A one-dimensional mixture of four Bose gases with contact repulsion

Spinless particles fill an infinite line, with ħ = 1, total density 1 and pair potentials λc δ(x − x′). We bound the ground-state energy per particle, E, at λ = 0.02, 0.1, 1 and 2.

Species | Density | Mass | c with A | c with B | c with C | c with D
A (boson) | 0.5 | 1 | 6 | 2 | 2 | 3
B (boson) | 0.3 | 1 | 2 | 4 | 3 | 3
C (boson) | 0.1 | 1 | 2 | 3 | 6 | 4
D (boson) | 0.1 | 1 | 3 | 3 | 4 | 4

Bounds on E and e(γ) are rounded outwards (lower ones down, upper ones up). Gaps come from the printed numbers.

A Lieb–Liniger gas of density n, inverse mass μ and coupling g has the energy density μn³e(γ)/2, with γ = g/(μn). Here e rises from γ at weak coupling to π²/3, and is enclosed from its integral equation, at the unrounded γ. The lowest state of any symmetry is bosonic, so this is a lower bound for any set of species that share μ and g. Split H into such pieces, where the μ's of those that hold a species add to at most its 1/mass, and the g's of those that hold a pair to at most its λc. The pieces' energies add to a lower bound.

λ | Piece | n | μ | g | γ | e(γ) ≥ | Energy
0.02 | ABCD | 1 | 0.46 | 0.04 | 0.0870 | 0.07656 | 0.017609
0.02 | BCD | 0.5 | 0.3 | 0.02 | 0.133 | 0.1138 | 0.002134
0.02 | AD | 0.6 | 0.16 | 0.02 | 0.208 | 0.1707 | 0.002950
0.02 | A | 0.5 | 0.38 | 0.06 | 0.316 | 0.2468 | 0.005862
0.02 | B | 0.3 | 0.24 | 0.02 | 0.278 | 0.2206 | 0.000715
0.02 | C | 0.1 | 0.24 | 0.06 | 2.50 | 1.211 | 0.000145
So E ≥ 0.02941. Unused coupling: CD 0.02.
0.1 | ABCD | 1 | 0.48 | 0.2 | 0.417 | 0.3136 | 0.07526
0.1 | BCD | 0.5 | 0.32 | 0.1 | 0.625 | 0.4402 | 0.00880
0.1 | AD | 0.6 | 0.16 | 0.1 | 1.04 | 0.6593 | 0.01139
0.1 | A | 0.5 | 0.36 | 0.3 | 1.67 | 0.9283 | 0.02089
0.1 | B | 0.3 | 0.2 | 0.1 | 1.67 | 0.9283 | 0.00251
0.1 | C | 0.1 | 0.2 | 0.3 | 15.0 | 2.571 | 0.00026
So E ≥ 0.1191. Unused coupling: CD 0.1.
1 | ABCD | 1 | 0.7 | 2 | 2.86 | 1.3138 | 0.4598
1 | BCD | 0.5 | 0.19 | 0.92 | 9.68 | 2.2879 | 0.0272
1 | AD | 0.6 | 0.105 | 1 | 15.9 | 2.6040 | 0.0295
1 | BC | 0.4 | 0.03 | 0.078 | 6.50 | 1.9832 | 0.0019
1 | A | 0.5 | 0.195 | 3 | 30.8 | 2.9022 | 0.0354
1 | B | 0.3 | 0.08 | 1.002 | 41.8 | 2.9966 | 0.0032
1 | C | 0.1 | 0.08 | 3.002 | 375 | 3.2550 | 0.0001
1 | D | 0.1 | 0.005 | 0.08 | 160 | 3.2091 | 8×10⁻⁶
So E ≥ 0.557. Unused coupling: BC 0.002, BD 0.08, CD 1.08.
2 | ABCD | 1 | 0.93 | 4 | 4.30 | 1.644 | 0.7645
2 | AD | 0.6 | 0.07 | 2 | 47.6 | 3.030 | 0.0229
2 | BC | 0.4 | 0.07 | 2 | 71.4 | 3.113 | 0.0070
So E ≥ 0.794. Unused coupling: AA 6, BB 2, BD 2, CC 6, CD 4, DD 2.

From above, a group of species shares one Lieb–Liniger wavefunction, with μ averaged over its particles and g over its pairs. Groups that overlap are independent, and add the mean field λc n n′ for each two of their species.

λ | Group | n | μ | g | γ | e(γ) ≤ | Energy
0.02 | A | 0.5 | 1 | 0.12 | 0.240 | 0.19382 | 0.012114
0.02 | BCD | 0.5 | 1 | 0.072 | 0.144 | 0.12216 | 0.007635
Mean field adds 0.011000, so E ≤ 0.03075.
0.1 | A | 0.5 | 1 | 0.6 | 1.20 | 0.7334 | 0.04584
0.1 | BCD | 0.5 | 1 | 0.36 | 0.720 | 0.4939 | 0.03087
Mean field adds 0.05500, so E ≤ 0.1318.
1 | ABCD | 1 | 1 | 3.5 | 3.50 | 1.476 | 0.7380
So E ≤ 0.738.
2 | ABCD | 1 | 1 | 7 | 7.00 | 2.043 | 1.0215
So E ≤ 1.022.

Method | λ = 0.02 | λ = 0.1 | λ = 1 | λ = 2
E ≥, pieces of one species (0.03 s per λ) | 0.01562 | 0.0582 | 0.188 | 0.217
E ≥, pieces of up to two species (0.09 s) | 0.02586 | 0.1017 | 0.402 | 0.503
E ≥, pieces of up to three species (0.1 s) | 0.02866 | 0.1150 | 0.504 | 0.676
E ≥, pieces of up to four species (0.2 s) | 0.02941 | 0.1191 | 0.557 | 0.794
E ≤, all independent | 0.03103 | 0.1353 | 0.959 | 1.758
E ≤, one group | 0.03123 | 0.1351 | 0.738 | 1.022
E ≤, all apart | 0.04475 | 0.1868 | 0.889 | 1.158
E ≤, best grouping | 0.03075 | 0.1318 | 0.738 | 1.022
best gap/upper bound | 4.4% | 9.6% | 25% | 22%